Lower bounds from spin-reflection positivity for an 11-site piece of the square lattice in the Hubbard model

The sites, with one orbital each, lie on a square grid:

 1   2   3   4   5   6
 7   8       9  10  11

The 13 nearest-neighbour bonds are 1–2–3–4–5–6, 7–8, 9–10–11, 1–7, 2–8, 4–9, 5–10 and 6–11. The Hamiltonian is H = −t Σ hᵢⱼ + U Σ nᵢ↑nᵢ↓, where hᵢⱼ = Σσ (c†ᵢσ cⱼσ + h.c.) hops along a bond. Here t = 1 and U = 6, so energies are in units of t.

E(M) is the lowest energy of this finite lattice model with 11 electrons and Sᶻ = M, that is, with total spin at least M. We certify these energies and the spin gap.

Bounds are rounded outwards (lower ones down, upper ones up), unless marked ≈. Differences and percentages come from the printed numbers, and errors marked < are rounded up.

Sites 1, 3, 5, 8, 9 and 11 form one sublattice, against five in the other, and we start from half the difference, M = 1/2. Exchange particles and holes for the down spins, with a sign on one sublattice. A state becomes a 462×462 matrix W, indexed by the occupations a of six up electrons and b of six down holes. H acts as L(W) = TW + WT + D∘W, where T is the spinless hopping, ∘ multiplies entries, and D(a, b) = 36 − 6a·b. The cross term is minus a Gram matrix.

Replacing a Hermitian W by |W| can't raise that term and changes no other, so some lowest state has W₀ ⪰ 0 (Lieb). If W ≻ 0 and L(W) ⪰ eW, then E(1/2) tr(W₀W) = tr(W₀L(W)) ≥ e tr(W₀W). This matrix form of Barta's bound needs only 462×462 factorizations for 213,444 amplitudes. The one-electron levels are ±2.504, ±2.136, ±1.277, ±0.662, ±0.313 and 0. W = 1 has L(W) = 2T, so the lowest six give e ≈ 2×(−6.892) = −13.784. The best determinant found gives −4.06471 and a converged Lanczos vector −4.96286. Errors below are measured from the latter, as shares of the correlation energy between the two, 0.89815.

The matrix exp(−βT) is a projected spin-density-wave state, and multiplying its entries by exp(−gD), a Gutzwiller factor, keeps it positive. With tr W² = 1 and δ = 10⁻⁷ added to the diagonal, the largest e and the Rayleigh quotient bracket E(1/2) (a dash is below −100):

β | g = 0 | g = 0.05 | g = 0.1 | g = 0.2 | g = 0.3
0.15 | [−8.9, −3.1] | [−9.9, −2.5] | [−10.8, −2.0] | [−12.1, −1.1] | [−12.8, −0.6]
0.3 | [−8.0, −4.29] | [−7.2, −3.97] | [−8.5, −3.3] | [−10.5, −2.1] | [−11.9, −1.2]
0.4 | [−22, −4.23] | [−6.4, −4.37] | [−7.3, −3.98] | [−9.7, −2.7] | [−11.3, −1.6]
0.7 | [–, −2.7] | [−22, −4.21] | [−6.4, −4.63] | [−7.9, −3.7] | [−10.1, −2.4]
1.5 | [–, 0.2] | [−48, −2.5] | [−17, −4.06] | [−8.3, −4.42] | [−9.3, −3.1]
3 | [–, 1.5] | [−63, −1.3] | [−28, −3.2] | [−12.9, −4.23] | [−11.7, −3.3]

The best lower bound here, at β = 0.7 and g = 0.1, errs by 160%, and the best upper bound, at the same point, by 37%. Lanczos vectors grown from W = 1 needn't be positive, so δ is tuned for their lower bounds.

steps | least eigenvalue of W | δ | E(1/2) ≥ | error | E(1/2) ≤ | error
4 | −0.007 | 0.03 | −6.84 | 209% | −4.365 | 67%
8 | −0.01 | 0.1 | −7.88 | 325% | −4.794 | 19%
12 | −0.008 | 0.1 | −9.90 | 550% | −4.909 | 6.0%
16 | −0.007 | 0.03 | −10.42 | 608% | −4.946 | 1.9%
24 | −0.0009 | 0.01 | −8.56 | 401% | −4.9618 | 0.12%
32 | −3×10⁻⁴ | 0.001 | −7.82 | 318% | −4.96281 | 0.0056%
48 | −2×10⁻⁶ | 3×10⁻⁵ | −5.47 | 56% | −4.96286 | <0.002%

After 132 Lanczos steps, W's eigenvalues begin 0.546, 0.301, 0.285, 0.205 and 0.179. With δ = 10⁻⁹ it proves −4.96288 ≤ E(1/2) ≤ −4.96286, in 1.4 s. Other sectors go the same way.

M | size of W | free electrons | E(M) ≥ | E(M) ≤ | E(M) − E(M − 1)
1/2 | 462 | −13.784 | −4.9629 | −4.9628 | –
3/2 | 330 | −13.158 | −4.6026 | −4.6025 | [0.3602, 0.3604]
5/2 | 165 | −11.834 | −4.0567 | −4.0566 | [0.5458, 0.5460]
7/2 | 55 | −9.280 | −3.1296 | −3.1295 | [0.9270, 0.9272]
9/2 | 11 | −5.008 | −1.6917 | −1.6916 | [1.4378, 1.4380]
11/2 | 1 | 0.000 | 0.0000 | 0.0000 | [1.6916, 1.6917]

So the ground state is a doublet, and the lowest state of higher spin is 0.3602 to 0.3604 above it, against 0.626 for free electrons.